Low levels of a power plus a logarithm in four dimensions, bounded by tangent power laws

In the continuum in four dimensions, H = −∇² + V(r) (ħ = 1, mass ½), with V(r) = r + 4 ln r. A level (n,ℓ) has n radial nodes and angular momentum ℓ. Bound (0,0), (0,1), (1,0), (0,2), (1,1), (0,3), (0,4), (1,3) and (3,0), with errors relative to each level's kinetic energy.

Bounds are rounded outwards (lower ones down, upper ones up). Errors and gaps come from the printed numbers.

Here V′ = 4/r + 1 is positive, and V″ = −4/r². If V is a convex function of h(r), each tangent c + a h lies below V and bounds every level from below, by min–max. Concavity gives upper bounds. Any contact radius t is valid. The tables round the best t, and give the tangent's a and c, the level in the potential a h, and the bound that results. Errors are measured from the middle of the node count's intervals, in the last table.

For h = −1/r, rV″ + 2V′ = 4/r + 2 is positive, so V is convex in h. Then a = 4t + t² and c = 4 + 2t + 4 ln(t). The Coulomb levels give E ≥ c − 0.25a²/N², with N = n + ℓ + 1.5. This is best where t³V′ = 4t² + t³ equals 2N².
level | N | t | a | c | level of a h | lower | error
(0,0) | 1.5 | 0.95 | 4.7025 | 5.695 | −2.457 | 3.23 | 30%
(0,1) | 2.5 | 1.51 | 8.320 | 8.668 | −2.769 | 5.89 | 20%
(1,0) | 2.5 | 1.51 | 8.320 | 8.668 | −2.769 | 5.89 | 55%
(0,2) | 3.5 | 2 | 12.00 | 10.773 | −2.939 | 7.83 | 15%
(1,1) | 3.5 | 2 | 12.00 | 10.773 | −2.939 | 7.83 | 41%
(0,3) | 4.5 | 2.5 | 16.25 | 12.665 | −3.260 | 9.40 | 12%
(0,4) | 5.5 | 3 | 21.00 | 14.394 | −3.645 | 10.74 | 10%
(1,3) | 5.5 | 3 | 21.00 | 14.394 | −3.645 | 10.74 | 29%
(3,0) | 4.5 | 2.5 | 16.25 | 12.665 | −3.260 | 9.40 | 71%

For h = r², rV″ − V′ = −8/r − 1 is negative, so V is concave in h. Then a = 2/t² + 0.5/t and c = −2 + 0.5t + 4 ln(t). The oscillator gives E ≤ c + M√a, with M = 4n + 2ℓ + 4. This is best where t³V′ = 4t² + t³ equals 0.5M².
level | M | t | a | c | level of a h | upper | error
(0,0) | 4 | 1.24 | 1.704 | −0.520 | 5.221 | 4.71 | 27%
(0,1) | 6 | 1.77 | 0.9209 | 1.169 | 5.758 | 6.93 | 17%
(1,0) | 8 | 2.3 | 0.5955 | 2.482 | 6.173 | 8.66 | 36%
(0,2) | 8 | 2.3 | 0.5955 | 2.482 | 6.173 | 8.66 | 12%
(1,1) | 10 | 2.7 | 0.4595 | 3.323 | 6.779 | 10.11 | 28%
(0,3) | 10 | 2.7 | 0.4595 | 3.323 | 6.779 | 10.11 | 9.4%
(0,4) | 12 | 3.2 | 0.35156 | 4.253 | 7.115 | 11.37 | 7.5%
(1,3) | 14 | 3.6 | 0.2932 | 4.924 | 7.581 | 12.51 | 19%
(3,0) | 16 | 4 | 0.2500 | 5.545 | 8.000 | 13.55 | 37%

For h = ln r, rV″ + V′ = 1 is positive, so V is convex in h. Then a = 4 + t and c = t − t ln(t). By scaling, E ≥ c + a[ε − ½ ln a], where ε is a node-count bound for −∇² + ln r.
level | ε | t | a | c | level of a h | lower | error
(0,0) | 1.3861 | 1.08 | 5.080 | 0.99688 | 2.91310 | 3.90 | 4.5%
(0,1) | 1.8443 | 1.62 | 5.620 | 0.838 | 5.514 | 6.35 | 3.6%
(1,0) | 2.0094 | 1.87 | 5.870 | 0.699 | 6.601 | 7.30 | 8.7%
(0,2) | 2.1578 | 2.1 | 6.1000 | 0.5419 | 7.6473 | 8.189 | 3.1%
(1,1) | 2.2758 | 2.3 | 6.300 | 0.384 | 8.540 | 8.92 | 8.2%
(0,3) | 2.3962 | 2.6 | 6.6000 | 0.1157 | 9.5876 | 9.703 | 2.8%
(0,4) | 2.5887 | 3 | 7.00000 | −0.2958 | 11.3102 | 11.014 | 2.5%
(1,3) | 2.6638 | 3.2 | 7.2000 | −0.522 | 12.073 | 11.55 | 6.9%
(3,0) | 2.6726 | 3.3 | 7.3000 | −0.640 | 12.254 | 11.61 | 14%

For h = r, V″ = −4/r² is negative, so V is concave in h. Then a = 4/t + 1 and c = 4 ln(t) − 4. By scaling, E ≤ c + ε a^(2/3), where ε is a node-count bound for −∇² + r.
level | ε | t | a | c | level of a h | upper | error
(0,0) | 2.8721 | 1.17 | 4.419 | −3.372 | 7.734 | 4.37 | 14%
(0,1) | 3.8176 | 1.7 | 3.353 | −1.877 | 8.552 | 6.68 | 7.9%
(1,0) | 4.4931 | 2.1 | 2.9048 | −1.032 | 9.147 | 8.12 | 18%
(0,2) | 4.6582 | 2.2 | 2.8182 | −0.846 | 9.294 | 8.45 | 5.3%
(1,1) | 5.263 | 2.6 | 2.5385 | −0.178 | 9.794 | 9.62 | 13%
(0,3) | 5.4291 | 2.7 | 2.4815 | −0.027 | 9.951 | 9.93 | 4.0%
(0,4) | 6.1487 | 3.1 | 2.29032 | 0.526 | 10.684 | 11.21 | 3.0%
(1,3) | 6.6697 | 3.4 | 2.17647 | 0.895 | 11.201 | 12.10 | 7.9%
(3,0) | 7.0978 | 3.7 | 2.0811 | 1.233 | 11.570 | 12.81 | 17%

A validated node count gives the true levels. They are shown with the gap between the best bounds above, the uncertified kinetic energy and mean radius, and the local power 1 + rV″/V′ there:
level | E between | envelope gap | ⟨T⟩ | ⟨r⟩ | power
(0,0) | 4.016 and 4.017 | 18% | 2.59 | 1.17 | 0.23
(0,1) | 6.453 and 6.454 | 12% | 2.85 | 1.70 | 0.30
(1,0) | 7.565 and 7.566 | 27% | 3.05 | 2.10 | 0.34
(0,2) | 8.2857 and 8.2858 | 8.4% | 3.10 | 2.20 | 0.35
(1,1) | 9.189 and 9.190 | 21% | 3.28 | 2.57 | 0.39
(0,3) | 9.7960 and 9.7961 | 6.8% | 3.33 | 2.67 | 0.40
(0,4) | 11.1038 and 11.1039 | 5.5% | 3.56 | 3.11 | 0.44
(1,3) | 11.805 and 11.806 | 15% | 3.72 | 3.44 | 0.46
(3,0) | 12.142 and 12.143 | 31% | 3.85 | 3.70 | 0.48

Of the eight steps between these levels in order of energy, the envelopes prove (0,0) < (0,1), (0,1) < (1,0), (1,0) < (0,2), (0,2) < (1,1), (1,1) < (0,3), (0,3) < (0,4) and (0,4) < (1,3).